The low levels of LiH₂⁴⁺ as a bent triatomic

Nuclei 1–3, of charges 3, 1, 1, are fixed in the xy plane with R₁₂ = 1.5, R₂₃ = 1.5 and an angle of 120° at 2, which the x axis bisects. An electron in ℝ³, at distances r₁, r₂, r₃ from them, has H = −½Δ − 3/r₁ − 1/r₂ − 1/r₃ in atomic units. Which levels lie below −1.62, and in what order?

Bounds are rounded outwards (lower ones down, upper ones up). Gaps come from the printed bounds, as does the estimate's percentage error, which is rounded down.

The point group is Cs, and no two sites are equivalent. Its 2 symmetry sectors are named here by a function that belongs to each, about the centroid, (s) being the invariant one. The second level of (s) is called 2(s). One s orbital on each of the 3 sites spans 3×(s), and the 9 p orbitals span 6×(s) and 3×(z).

Charge 3 alone has shells at −9/2, −9/8 and −1/2, and the others add −1.05 at its site. First-order perturbation theory within each shell is uncertified, and its states needn't resemble the true ones. Matched to each sector's levels by rank, it puts 1(s) near −5.551, 2(s) near −2.476, 3(s) near −1.994, 1(z) near −1.977, 4(s) near −1.778 and 5(s) near −1.325.

By Birman–Schwinger, the levels below −(1.8)²/2 are as many as the eigenvalues above 1.8 of Σ ZᵢPᵢₙ/n, where Zᵢ is site i's charge and Pᵢₙ projects on its shell n of Sturmians (hydrogen orbitals with exponent 1.8) in the inner product of −½Δ + 1.62. Past shell N, replacing 1/n by 0 can only lower that count, and by 1/(N+1) only raise it. The larger count is finite once 5/(N+1) < 1.8, from N = 2 on. Interval arithmetic gives these numbers of levels in each sector, and of states in all:
N | (s) | (z) | states | time
2 | 2–9 | 0–2 | 2–11 | 10 ms
3 | 3–5 | 1 | 4–6 | 20 ms
4 | 4–5 | 1 | 5–6 | 20 ms
6 | 5 | 1 | 6 | 40 ms
So exactly 6 states, not counting spin, lie below −1.62.

Moving the exponent from 1.8 until a count changes encloses each level E.
level | N=4 (0.1 s) | N=8 (0.5 s) | N=12 (4.5 s) | functions | last gap/(−E)
1(s) | [−5.93, −5.06] | [−5.65, −5.44] | [−5.594, −5.516] | 1092 | 1%
2(s) | [−2.92, −2.71] | [−2.857, −2.821] | [−2.848, −2.834] | 1092 | 0.5%
3(s) | [−2.18, −2.00] | [−2.130, −2.113] | [−2.1260, −2.1216] | 1092 | 0.2%
4(s) | [−1.95, −1.62] | [−1.849, −1.807] | [−1.837, −1.823] | 1092 | 0.8%
5(s) | [−1.90, −1.54] | [−1.785, −1.707] | [−1.766, −1.734] | 1092 | 2%
1(z) | [−2.10, −1.94] | [−2.061, −2.045] | [−2.0575, −2.0537] | 858 | 0.2%
Of 5 pairs of levels in different sectors, these columns order 3, 5 and 5. N = 12 proves 1(s) < 2(s) < 3(s) < 1(z) < 4(s) < 5(s).

The first excitation, to 2(s), costs between 2.66 and 2.76. Among the pairs of levels in different sectors that the first-order estimate orders, these bounds confirm 5 and reverse none. The estimate −1.325 for 5(s) is at least 23% too high.

With all lengths times 0.5, N = 12 gives 1(s) in [−6.686, −6.663], 2(s) in [−3.541, −3.529], 3(s) in [−2.6090, −2.6076], 1(z) in [−2.52927, −2.52838], 4(s) in [−2.1835, −2.1750] and 5(s) in [−1.5687, −1.5604]. So these levels have the same order at both sizes.